Free energy of the spin-½ XY ferromagnet on the PtS net at T = 3

The infinite PtS net has sites A, B, C and D in each cell (x,y,z). The bonds are A–B, A–B(−1,0,0), A–D(0,0,−1), A–D(−1,0,−1), B–C, B–C(0,−1,0), C–D, C–D(0,1,0) and their translates, where a bare letter means cell 0. Each site has Pauli matrices X, Y, Z, and H is the sum of −XᵢXⱼ − YᵢYⱼ over bonds. Bound f = −T ln tr e^(−H/T) per site.

Bounds are rounded outwards (lower ones down, upper ones up). Gaps and their scale Δ come from the printed numbers, and Δ is rounded up.

Cover the lattice with copies of a tile of N sites. The product of their Gibbs states gives Nf ≤ −T ln tr e^(−H_tile/T) + ⟨cut bonds⟩ (Gibbs–Bogoliubov). For a lower bound, put bonds related by H's symmetries in one class, and divide each coupling in the tile by the share of its class that the tiles keep. H is then the mean of that tiling's symmetric images, and as f is concave in H, Nf is at least the scaled tile's free energy.

The tile 1 = A, 2 = B, 3 = C, 4 = D has these levels, with Sᶻ = ΣZᵢ/2.
Sᶻ = 0: on ↑↑↓↓, ↑↓↑↓, ↑↓↓↑, ↓↑↑↓, ↓↑↓↑, ↓↓↑↑, [0, −2, 0, 0, 0, 0; −2, 0, −2, −2, 0, 0; 0, −2, 0, 0, −2, 0; 0, −2, 0, 0, −2, 0; 0, 0, −2, −2, 0, −2; 0, 0, 0, 0, −2, 0] gives −2√5, −2, 0 (×2), 2, 2√5
Sᶻ = ±1: on ↑↑↑↓, ↑↑↓↑, ↑↓↑↑, ↓↑↑↑, [0, −2, 0, 0; −2, 0, −2, 0; 0, −2, 0, −2; 0, 0, −2, 0] gives −1 − √5, 1 − √5, −1 + √5, 1 + √5
Sᶻ = ±2: 0
The trace is e^(1.49) + 2e^(1.08) + e^(2/3) + 2e^(0.41) + 4 + … ≈ 22.03, and the cut bonds average zero, so f ≤ −2.3193. Scaling 1–2, 2–3, 3–4 by 8/3 makes the trace e^(3.975) + 2e^(2.877) + e^(16/9) + 2e^(1.10) + 4 + … ≈ 105.651, so f ≥ −3.4952.

These are the bounds from the most compact tiles found, with times that leave out that search.
N | bonds kept | f ≥ | f ≤ | time
4 | 3 of 8 | −3.4952 | −2.3193 | 0.02 s
8 | 9 of 16 | −3.1595 | −2.4454 | 0.04 s
12 | 14 of 24 | −3.1073 | −2.4554 | 3 s

Now order the sites by z, then y, then x, then letter. Give each a shield, a few earlier sites, and let h be its bonds to earlier sites. By strong subadditivity, f is at least the mean over sites of ⟨h⟩ − T[S(site and shield) − S(shield)]. Each term alone is at least −T ln λmax(R), where R is e^(−h/T) traced over the site.
A has the earlier neighbours B(−1,0,0), D(0,0,−1), D(−1,0,−1), and R has eigenvalues 2.231 (×4), 2.744 (×2), 3.773 (×2). Its shield then grows by C(0,−1,0), D(1,0,−1).
B has the earlier neighbours A, C(0,−1,0), and R has eigenvalues 2.000, 2.478 (×2), 2.957. Its shield then grows by D(1,0,−1), D(0,0,−1), C(1,−1,0).
C has the earlier neighbour B, and R = 2.231. Its shield then grows by C(0,−1,0), D(0,1,−1), D(−1,0,0), D(1,1,−1).
D has the earlier neighbours C, C(0,−1,0), and R has eigenvalues 2.000, 2.478 (×2), 2.957. Its shield then grows by D(−1,0,0), C(1,−1,0), D(−2,0,0).
So −(3/4) ln(3.773 × 2.957 × 2.231 × 2.957) gives f ≥ −3.23. The Markov entropy decomposition instead minimizes that mean over density matrices that agree wherever their images under H's symmetries overlap, with shields grown to k sites. Its gap to the best tiling's f ≤ −2.4554 is given relative to Δ = 0.687, the most that the best lower bound lets f lie below −T ln 2.
k | unknown averages | f ≥ | gap/Δ | time
1 | 23 | −3.0013 | 79% | 0.3 s
2 | 23 | −2.9408 | 71% | 0.2 s
3 | 65 | −2.8816 | 62% | 0.3 s
4 | 246 | −2.7888 | 49% | 0.9 s
5 | 1024 | −2.7664 | 45% | 6 s

These are some uncertified averages in the density matrices that attain those bounds.
average | k = 1 | k = 2 | k = 5
⟨XX⟩ on A, B | 0.424 | 0.407 | 0.351
⟨XX⟩ on B(−1,0,0), D(0,0,−1) | 0.559 | 0.556 | 0.180
⟨XX⟩ on B(−1,0,0), D(−1,0,−1) | 0.559 | 0.556 | 0.217
⟨XX⟩ on D(0,0,−1), D(−1,0,−1) | 0.559 | 0.556 | 0.187
⟨XX⟩ on A, C(0,−1,0) | 0.583 | 0.581 | 0.208
⟨XX⟩ on C, C(0,−1,0) | 0.583 | 0.262 | 0.211

With translations as the only lattice symmetry, k = 4 gives −2.7973. For comparison, the high-temperature series −T ln 2 − 2T⁻¹ + (4/3)T⁻³ is no bound. It is set beside the bounds on f here.
T | k = 4 ≥ | tiles ≤ | series
12 | −8.486 | −8.414 | −8.484
6 | −4.501 | −4.351 | −4.486
3 | −2.789 | −2.455 | −2.697
3/2 | −2.368 | −1.712 | −1.978
3/4 | −2.382 | −1.509 | −0.026